Exactly solvable pieces for the spin-1 Heisenberg model on the rhombus-decorated face-centred cubic lattice

Spins 1 sit on the infinite face-centred cubic lattice with every bond replaced by two paths of two bonds. Its 3D cell has 13 sites (A, B1 to B12), and B1(0,−1,−1) is B1 shifted by (0,−1,−1) cells. Each cell's 24 bonds are equivalent, with J = 1: A–B1, A–B1(0,−1,−1), A–B2, A–B2(0,1,1), A–B3, A–B3(−1,0,−1), A–B4, A–B4(1,−1,0), A–B5, A–B5(0,0,1), A–B6, A–B6(−1,1,0), A–B7, A–B7(1,0,0), A–B8, A–B8(0,1,0), A–B9, A–B9(0,1,0), A–B10, A–B10(0,0,−1), A–B11, A–B11(1,0,1), A–B12, A–B12(−1,0,0).
H = Σ J Sᵢ·Sⱼ counts each bond once, with ħ = 1. Bound the ground-state energy per site, e.

Decimal bounds are rounded outwards (lower ones down, upper ones up). Gaps and percentages come from the printed numbers.

Let c be the mean of ⟨S·S⟩ over the bonds. There are 24/13 bonds per site, so e = (24/13)c. An operator inequality on a small piece, averaged over its symmetry copies, constrains c in any state. Minimizing e under such constraints gives a lower bound. A piece's sites are numbered as listed, and a sum of spins shares its letter with its quantum number.

Single bonds allow −2 ≤ c ≤ 1, so e ≥ −48/13, with the optimum c = −2.

Stars.
(a) On the 24-arm star {A, B1, B2, B3, B4, B5, B6, B7, B8, B9, B10, B11, B12, B5(0,0,1), B7(1,0,0), B8(0,1,0), B9(0,1,0), B10(0,0,−1), B12(−1,0,0), B1(0,−1,−1), B2(0,1,1), B3(−1,0,−1), B4(1,−1,0), B6(−1,1,0), B11(1,0,1)}, K = S₂+…+S₂₅ and T = S₁+K give S₁·K = (1/2)T(T+1) − (1/2)K(K+1) − 1, with minimum −25 at (K, T) = (24, 23) (next −24 at (23, 22), then −23 at (22, 21)). Its 24 bonds give 24c ≥ −25, which the last optimum's −48 violates.
By (a), e = (1/13)(24c) ≥ −25/13, now at c = −25/24.

Complete multipartite pieces.
(b) On the square {A, A(1,0,0), B12, B7(1,0,0)} (opposite corners first), K = S₁+S₂, L = S₃+S₄ and T = K+L give K·L = (1/2)T(T+1) − (1/2)L(L+1) − (1/2)K(K+1), with minimum −6 at (K, L, T) = (2, 2, 0) (next −5 at (2, 2, 1)). Its four bonds give 4c ≥ −6, which the last optimum's −25/6 satisfies.
They gain nothing, as c = −25/24 still satisfies the one inequality kept for these pieces.

Trial states give upper bounds.
Put B1, B2, B3, B4, B5, B6, B7, B8, B9, B10, B11 and B12 down and A up in every cell. Then 24 of 24 bonds are antiparallel, so c = −1 and e ≤ −24/13 < −1.8461.
On each antiparallel bond, with i up and j down, now apply exp(−2iθ SˣᵢSʸⱼ), and write s = sin θ, u = cos θ. These gates commute, and a partner of spin S shortens a site's mean spin by u^(2S). Summing 2S over a site's partners gives m = 48 (A) and 4 (B1, B2, B3, B4, B5, B6, B7, B8, B9, B10, B11, B12). With g = uᵐ⁻¹, a gated bond's ⟨S·S⟩ is multiplied by gᵢgⱼ + s(gᵢ + gⱼ):
  c = −u⁵⁰ − su³ − su⁴⁷
At s = 0.04, c ≈ −1.039185 and e ≤ −1.9184.

Each row keeps the pieces above it, except in the last column. Gaps run from the exact fractions above to the −1.9184 of the gated state, relative to its magnitude.
pieces added | inequalities kept for these pieces (the strongest for each left side) | e ≥ | gap | e ≥ from these and single bonds
single bonds | 2 | −3.6924 | 92% | −3.6924
stars | 1 | −1.9231 | 0.24% | −1.9231
complete multipartite pieces | 1 | −1.9231 | 0.24% | −2.7693
The last column also rests on:
  for complete multipartite pieces, e = (6/13)(4c) ≥ −36/13

So −1.9231 ≤ e ≤ −1.9184.